Bose–Bose mixture on the simple cubic lattice at filling 1/2 + 1/2

Each site of the infinite simple cubic lattice holds any number of bosons a and b, with n = n_a + n_b. A site has 6 neighbours.
H = −Σ_⟨ij⟩ K_ij + Σ u_i, with K_ij = a_i†a_j + b_i†b_j + h.c. and u = 3n_a(n_a − 1) + 3n_b(n_b − 1) + 3n_a n_b.
Bound e, the lowest energy per site at mean density ⟨n_a⟩ = 1/2 and ⟨n_b⟩ = 1/2.

Bounds and percentage ranges are rounded outwards (lower ends down, upper ends up). Gaps and other percentages come from the printed numbers.

Anderson's bound writes H as a sum of overlapping cluster Hamiltonians h, each at least its lowest level. A chemical potential handles the density: replacing u by v = u + 2n shifts e by 2. Each h conserves N = Σ n, so small N can be diagonalized (levels at or near the minimum are rounded down, to certified floors). For the tail of large N, h is bounded by a sum of one-site floors, since ±K_ij ≤ n_i + n_j, and minimizing over the composition gives u ≥ (9/4)n² − 3n.
A bond has h = −K₁₂ + (1/6)(v₁ + v₂). On |a, b⟩, |ab, 0⟩ (symmetrized) it is [2/3, −2; −2, 7/6]. For N = 0…4 the lowest levels, with their (N_a, N_b), are 0, −0.667 (1, 0), −1.0989 (1, 1), −1.082 (2, 1), −0.819 (2, 2). For whole n the floor is 0.375n² − (7/6)n ≥ 0.7n − 67/30 on each end, so h ≥ 0.7N − 67/15, which is at least −0.9667 from N = 5 on. So e ≥ −2 + 3 × (−1.0989) ≥ −5.297.

Trial states bound e from above. The best Gutzwiller product of one-site states that was found has probabilities P(0), P(1), … ≈ 0.285, 0.472, 0.205, 0.035, 0.003, <0.001, … with |⟨a⟩| = 0.69 and |⟨b⟩| = 0.69. From its unrounded amplitudes, on-site energy 1.387 and hopping −5.661 give e ≤ −4.274. Products of clusters of 2 sites, holding 1/6 of the bonds, give −4.280.

In the table, a cluster's bonds first have equal weights within a class, each with its share of its ends. Then each u, n_a, n_b and bond gets its own weight. The chemical potential is optimized for every entry. Sectors up to the listed N are certified one by one, on symmetric states, which hold the lowest level by Perron–Frobenius. Gaps from the reweighted bounds to −4.280 are relative to T = 5.66, the size of the hopping energy in the cluster product.
clusters | sites | N ≤ | states in the largest sector | e ≥ (equal) | e ≥ (reweighted) | gap | seconds
bonds | 2 | 18 | 50 | −5.297 | −5.297 | 18% | 0.7
pairs of adjacent bonds | 3 | 8 | 117 | −4.864 | −4.858 | 10% | 0.5
4-rings | 4 | 10 | 428 | −4.760 | −4.760 | 8.5% | 0.5

At the optimum the 4-site cluster has N = 4, and P(n) ≈ 0.254, 0.514, 0.211, 0.021, <0.001, …, against 0.284, 0.473, 0.206, 0.034, 0.003, <0.001, … in the cluster product. Thus −4.760 ≤ e ≤ −4.280, and the Gutzwiller bound is too high by 0.10% to 8.6% of T.

With the hopping scaled by s, using reweighted 4-rings:
s | e ≥ | Gutzwiller e ≤
1/4 | −0.644 | −0.375
1/2 | −1.924 | −1.543
3/4 | −3.322 | −2.877
5/4 | −6.219 | −5.702
3/2 | −7.689 | −7.148
2 | −10.649 | −10.073
As e is concave in s, the true hopping energy at s = 1 is at least (−10.649 + 4.28)/1 = −6.369 and at most (−4.28 + 0.644)/0.75 = −4.848.